The one-dimensional soft-Coulomb model of Li₂²⁺

Four electrons on a continuous line repel by w(r) = 1/√(r² + 1), in atomic units. Fixed nuclei of charges 3 and 3 at x = −0.5 and 0.5 attract each with v(x) = −3/√((x + 0.5)² + 1) − 3/√((x − 0.5)² + 1). E is the lowest singlet, and E′ the lowest triplet. Nuclear repulsion is not included.

Bounds, including those on v, orbital energies and Onsager's cost, are rounded outwards (lower ones down, upper ones up). Gaps and the percentage recovered come from the printed numbers.

Cutting the line at ±10 with Neumann conditions can only lower E, and v ≥ −0.599 outside. With one, two, three or four electrons out there, their repulsion dropped and the rest bounded as below, the energy is at least −10.682 − 0.599 = −11.281, −8.542 − 2 × 0.599 = −9.740, −4.676 − 3 × 0.599 = −6.473 or −4 × 0.599 = −2.396. So a lower bound for |x| < 10 holds on the whole line, up to −11.281.

At the nuclei, v(0.5) = −3/√2 − 3 = −5.121. Inside the cuts, orbitals 1 to 6 have energies of at least −4.676, −3.388, −2.417, −1.782, −1.352, −1.057. Dropping w gives E ≥ −2 × 4.676 − 2 × 3.388 = −16.128.

Onsager: w is positive definite, so the four electrons with countercharges 1.6 and 1.6 at −0.5 and 0.5 have energy ≥ 0, self-terms included. In place of their repulsion, v becomes −1.4/√((x + 0.5)² + 1) − 1.4/√((x − 0.5)² + 1), at a cost of ½(4 + 1.6² + 1.6²)w(0) + 2.56w(1) ≤ 6.371. The new levels inside the cuts give E ≥ −2 × 2.048 − 2 × 1.263 − 6.371 = −12.993, recovering 80% of w's effect (about 3.92).

A preliminary trial state gives E ≤ −12.2. Bazley's inequality w ≥ P[P(w + c)⁻¹P]⁻¹P − c holds for any projection P and shift c > 0. If P keeps the orbital products with energy under the cutoff −12.2 + 6c, all others stay at or above −12.2, and a finite matrix gives the bound. Projected singly, the pairs in the orbitals (1,1,2,2), even or odd under exchange, would trade means for harmonic means:
pair | number | ⟨w⟩ | 1/⟨1/(w + 0.1)⟩ − 0.1
(1,1) even | 1 | 0.819 | 0.783
(1,2) odd | 3 | 0.694 − 0.098 ≈ 0.596 | 0.559
(1,2) even | 1 | 0.694 + 0.098 ≈ 0.792 | 0.746
(2,2) even | 1 | 0.657 | 0.574
First order is about −16.128 + 0.819 + 3 × 0.596 + 0.792 + 0.657 ≈ −12.072. The cutoff −11.6 keeps 50 singlets and gives −12.229. The best trial state's main configurations in the first eight orbitals have these uncertified weights.
orbitals | energy | in that matrix's lowest state | in the best trial state
(1,1,2,2) | −2 × 4.676 − 2 × 3.388 = −16.128 | 0.9132 | 0.9084
(1,1,2,4) | −2 × 4.676 − 3.388 − 1.782 = −14.522 | 0.0620 | 0.0650
(1,2,2,3) | −4.676 − 2 × 3.388 − 2.417 = −13.869 | 0.0169 | 0.0182
(1,1,3,3) | −2 × 4.676 − 2 × 2.417 = −14.186 | 0.0063 | 0.0065
(1,1,2,6) | −2 × 4.676 − 3.388 − 1.057 = −13.797 | 0.0008 | 0.0008
(1,1,4,4) | −2 × 4.676 − 2 × 1.782 = −12.916 | 0.0002 | 0.0002
(1,2,2,5) | −4.676 − 2 × 3.388 − 1.352 = −12.804 | 0.0002 | 0.0002
all others | – | 0.0004 | 0.0007

Rayleigh–Ritz with walls at ±10 gives upper bounds, and gaps are relative to w's effect, 3.92.
c | cutoff | Neumann states | lower | upper | gap | time
0.1 | −11.6 | 50 | −12.229 | −12.208 | 0.54% | 0.097 s
0.3 | −10.4 | 122 | −12.2175 | −12.2093 | 0.21% | 0.14 s
0.7 | −8 | 527 | −12.2121 | −12.2100 | 0.054% | 0.39 s
1 | −6.2 | 1307 | −12.21103 | −12.21023 | 0.020% | 1.5 s
At the fixed cutoff −8, c = 0.035 gives −12.2146, c = 0.35 gives −12.2128, c = 0.7 gives −12.2121 and c = 0.77 gives only the omitted states' −8 − 6 × 0.77 = −12.62. Altogether −12.21103 ≤ E ≤ −12.21023.

The same method encloses the other state.
state | bound without w (inside the cuts) | main orbitals and weight | lower | upper | minus E
lowest triplet | −15.157 | (1,1,2,3), 84% | −11.6540 | −11.6520 | [0.55623, 0.55903]

Moving the two nuclei gives:
distance | nuclear repulsion | that plus E | E′ − E
0.5 | 9w(0.5) = 8.0498 | [−4.5268, −4.5246] | [0.5327, 0.5393]
1 | 9w(1) = 6.363961 | [−5.84707, −5.84626] | [0.55623, 0.55903]
1.5 | 9w(1.5) = 4.9923 | [−6.7325, −6.7308] | [0.5788, 0.5838]
2.5 | 9w(2.5) = 3.3425 | [−7.4050, −7.4025] | [0.6205, 0.6285]
The total falls at each step outwards.